Moment bounds for ions of spin 1/2 and 3/2 joined by a ligand at 120°

The cluster has six orbitals and eight electrons, with model parameters in eV:
- ion A: orbital d₁ at ε = 0; U = 3
- ligand L: orbitals x and y at ε = −6; U = 4, J = 1.2
- ion B: orbitals d₁, d₂ and d₃ at ε = −4; U = 3, J = 0.5
Each atom has Σ εᵢnᵢ + U Σ nᵢ↑nᵢ↓, plus Kanamori's (U − 5J/2)nᵢnⱼ − 2J Sᵢ·Sⱼ + J(c†ᵢ↑c†ᵢ↓cⱼ↓cⱼ↑ + h.c.) for each pair of its orbitals. The hopping −t Σσ (c†ᵢσ cⱼσ + h.c.) has t = 1.04 for A(d₁)–L(x); t = −1.04 for B(d₁)–L(x); t = 0.6 for A(d₁)–L(y) and B(d₁)–L(y).

E(S) is this finite model's lowest energy with total spin S, measured from −19.5 eV, the rounded minimum without hopping. Do high-degree operators on single atoms or bilinears between atoms give the better lower bound?

Bounds are rounded outwards (lower ones down, upper ones up). Gaps and percentages come from the printed numbers, and those marked ≤ are rounded up.

Writing n(s) for n electrons with spin s, the interacting atoms have these lowest energies at and near their fillings:
- A: 0(0) at 0; 1(1/2) at 0; 2(0) at 3
- L: 2(0) at −9.2; 2(1) at −11.6; 3(1/2) at −12; 4(0) at −12
- B: 2(0) at −5.5; 2(1) at −6.5; 3(1/2) at −6; 3(3/2) at −7.5; 4(0) at −3.5; 4(1) at −4.5

Without hopping, a lowest state has 1(1/2) on A, 4(0) on L and 3(3/2) on B, at −12 − 7.5. With it, numerical eigenvectors give E(0) ≤ 0.2043, E(1) ≤ −0.85626 and E(2) ≤ −0.82064. For certified lower bounds we minimize ⟨H⟩ over symmetric moments that make ⟨X†Y⟩ positive semidefinite for X and Y in one list for the whole cluster, in a state annihilated by Σnᵢ − 8, by the total Sᶻ − S and S⁺, and by operators that lead to an impossible sector. The list always has 1, c, c† and the bilinears within each atom.

One route adds the bilinears between atoms, which gives the D, Q and G conditions. The other makes each interacting atom's density matrix positive, and adds the spin-½ parts of its cubic operators c†cc and quintic ones c†c†ccc, with adjoints, in which just one orbital, a hopping one, appears an odd number of times. For example, with L's orbitals numbered in order, the commutator of c₁↑ with that atom's energy is −6c₁↑ + 4n₁↓c₁↑ + 0.4n₂↑c₁↑ + 1.6n₂↓c₁↑ − 1.2S⁻₂c₁↓ + 1.2c†₁↓c₂↓c₂↑. Spin dressing adds Sᶻc↑ + S⁻c↓, with an ion's spin and another atom's hopping electron.

constraints | moments for each S | seconds | E(1) ≥ | E(2) ≥ | gap/|E(1)|
atomic density matrices | 165, 165 | 0.3 | −1.184 | −0.8242 | 38%
those + cubic | 315, 315 | 1.2 | −0.9230 | −0.82065 | 7.8%
those + cubic + quintic | 827, 827 | 6.8 | −0.9138 | −0.82065 | 6.7%
DQG | 278, 278 | 0.5 | −0.85627 | −0.82065 | ≤0.01%
DQG + atomic density matrices | 323, 323 | 1.4 | −0.85627 | −0.82065 | ≤0.01%
both routes | 923, 923 | 9.7 | −0.85627 | −0.82065 | ≤0.01%
both + spin dressing | 1227, 1227 | 22 | −0.85627 | −0.82065 | ≤0.01%

For the triplet, which hopping takes down to −0.856 eV, DQG ends within 0.01 meV, while the atomic route leaves 57.54 meV. The trial states put the quintet 35.62 meV above the triplet, and the table proves at least 35.61 meV. These are some uncertified optimal moments for S = 1, each rounded on its own, where a hop is Σσ (c†c + h.c.).

mean of | first row | with cubic | DQG | last row | trial state, symmetrized
electrons in A(d₁) | 1.000 | 1.049 | 1.104 | 1.104 | 1.104
electrons in L(x) | 1.696 | 1.787 | 1.825 | 1.825 | 1.825
electrons in L(y) | 1.962 | 1.943 | 1.958 | 1.958 | 1.958
electrons in B(d₁) | 1.000 | 1.084 | 1.113 | 1.113 | 1.113
electrons in B(d₂) | 1.171 | 1.069 | 1.000 | 1.000 | 1.000
spin squared on A | 0.750 | 0.704 | 0.664 | 0.664 | 0.664
spin squared on B | 3.099 | 3.324 | 3.541 | 3.541 | 3.541
hop A(d₁)–L(x) | 0.976 | 0.710 | 0.608 | 0.608 | 0.608
hop A(d₁)–L(y) | 0.193 | 0.309 | 0.249 | 0.249 | 0.249
hop L(x)–B(d₁) | −0.960 | −0.660 | −0.602 | −0.602 | −0.602
hop L(y)–B(d₁) | 0.183 | 0.280 | 0.245 | 0.245 | 0.245
spin product of A and B | −0.848 | −0.968 | −1.056 | −1.056 | −1.056

Scaling every hopping changes the comparison as follows, leaving out S = 2 (within 1 meV throughout).

S | factor | E(S) ≤ | with cubic | gap | DQG | gap
1 | 0.25 | −0.059521 | −0.05990 | 0.64% | −0.059522 | ≤0.01%
1 | 0.5 | −0.23212 | −0.2376 | 2.4% | −0.23213 | ≤0.01%
1 | 2 | −2.82577 | −3.173 | 12% | −2.82580 | ≤0.01%
1 | 4 | −9.38052 | −9.519 | 1.5% | −9.38087 | ≤0.01%